Quantum Max Cut on a graph with 13 vertices and 24 edges

On 13 qubits, hᵢⱼ = (1 − SWAPᵢⱼ)/2 projects on a singlet. Bound the top eigenvalue λ of Σ hᵢⱼ over the 24 edges 1–2, 1–4, 1–7, 2–3, 2–12, 3–4, 3–11, 4–5, 5–6, 5–7, 5–10, 5–11, 6–7, 6–9, 7–8, 7–12, 8–9, 8–12, 9–10, 9–13, 10–11, 11–12, 11–13, 12–13.

Bounds are rounded outwards (lower ones down, upper ones up). Percentages come from the printed bounds, and the share of λ that the matching achieves is rounded down.

Any state's score bounds λ from below. A maximum cut, {1,3,5,6,8,10,12,13} | {2,4,7,9,11}, misses 5–6, 5–10, 8–12, 12–13, and scores 20/2 as a product state. Singlets on the matching 2–12, 3–4, 5–10, 6–9, 7–8, 11–13 leave 1/4 on the other edges, and score 6 + 18/4 = 10.5.

From above, a star of d edges has Σh ≤ (d+1)/2, so the positive parts of 2⟨h⟩ − 1 form a fractional matching. Its dual, yᵢ + yⱼ ≥ 1 with y = 1/2 on every vertex, gives λ ≤ (24 + 6.5)/2 = 15.25.

Squares of Hermitian operators are nonnegative, and expand by h² = h and {hᵢⱼ, hᵢₖ} = (hᵢⱼ + hᵢₖ − hⱼₖ)/2. Images are under the 8 symmetries generated by (1 3)(6 10)(7 11)(8 13) and (1 4)(2 3)(5 7)(8 10)(11 12).
  (5 − 2(h₁,₂ + h₁,₄) − 3h₁,₇)² = 25 − 11(h₁,₂ + h₁,₄) − 15h₁,₇ − 2h₂,₄ − 3(h₂,₇ + h₄,₇), weight 14, 4 images
  (6 − 4h₁,₇ − (h₅,₇ + h₇,₁₂) − 2(h₆,₇ + h₇,₈))² = 36 − 20h₁,₇ − 6.5(h₅,₇ + h₇,₁₂) − 12(h₆,₇ + h₇,₈) − 2(h₁,₅ + h₁,₁₂ + h₆,₈) − 4(h₁,₆ + h₁,₈) − (h₅,₆ + h₅,₈ + h₆,₁₂ + h₈,₁₂) − 0.5h₅,₁₂, weight 5, 4 images
  (5 − 2(h₆,₉ + h₈,₉ + h₉,₁₀ + h₉,₁₃))² = 25 − 10(h₆,₉ + h₈,₉ + h₉,₁₀ + h₉,₁₃) − 2(h₆,₈ + h₆,₁₀ + h₆,₁₃ + h₈,₁₀ + h₈,₁₃ + h₁₀,₁₃), weight 31
  (3 − 2(h₅,₆ + h₅,₇ + h₆,₇))² = 9 − 6(h₅,₆ + h₅,₇ + h₆,₇), weight 41, 4 images
The weighted sum is ≥ 0, with constant 4×14×25 + 4×5×36 + 31×25 + 4×41×9 = 4371. Dropping non-edges, each coefficient of −h should reach 311:
  1–2, 1–4, 2–3, 3–4: 2×14×11 = 308, short by 3 each
  1–7, 2–12, 3–11, 4–5: 14×15 + 5×20 = 310, short by 1 each
  8 edges like 5–6: 5×1 + 5×12 + 41×6 = 311
  5–7, 5–11, 7–12, 11–12: 2×5×6.5 + 41×6 = 311
  6–9, 8–9, 9–10, 9–13: 31×10 = 310, short by 1 each
Since h ≤ 1, λ ≤ (4371 + 20)/311 < 14.1190.

Diagonalization certifies 12.8210 ≤ λ ≤ 12.8211. Measured from the lower end, the stars are 19% off and these squares 10%. At level k of a hierarchy, a semidefinite program finds the best sum of squares of degree-k polynomials in Paulis or swaps:
  Pauli level 1 (16 moments): λ ≤ 19.2390, 50% off
  swap level 1 (320 moments): λ ≤ 13.3507, 4.1% off
  Pauli level 2 (320 moments, 0.2 s): λ ≤ 13.1189, 2.3% off

Uncertified ⟨h⟩ at swap level 1 (in brackets, the top eigenstate), for one edge of each symmetry class: 0.65 (0.66) on 1–2, 0.62 (0.56) on 1–7, 0.53 (0.48) on 5–6, 0.41 (0.42) on 5–7, 0.60 (0.61) on 6–9.

Total spin 13/2 scores 0. For each lower total spin S, the top eigenvalue, and its bound from swap level 1 with ⟨hS²⟩ = S(S+1)⟨h⟩ imposed:
  S = 11/2, irrep [12,1], dimension 13 − 1 = 12: x/2 ≈ 3.707, where x² − 12x + 34 = 0; bound 3.725
  S = 9/2, irrep [11,2], dimension 78 − 13 = 65: 6.711; bound 7.006
  S = 7/2, irrep [10,3], dimension 286 − 78 = 208: 9.320; bound 9.701
  S = 5/2, irrep [9,4], dimension 715 − 286 = 429: 11.339; bound 11.669
  S = 3/2, irrep [8,5], dimension 1287 − 715 = 572: 12.631; bound 12.940
  S = 1/2, irrep [7,6], dimension 1716 − 1287 = 429: 12.821; bound 13.343
Only S = 1/2 and 3/2 have bounds reaching λ.

By the printed squares alone, the matching achieves 10.5/14.1190 ≥ 74.3% of λ.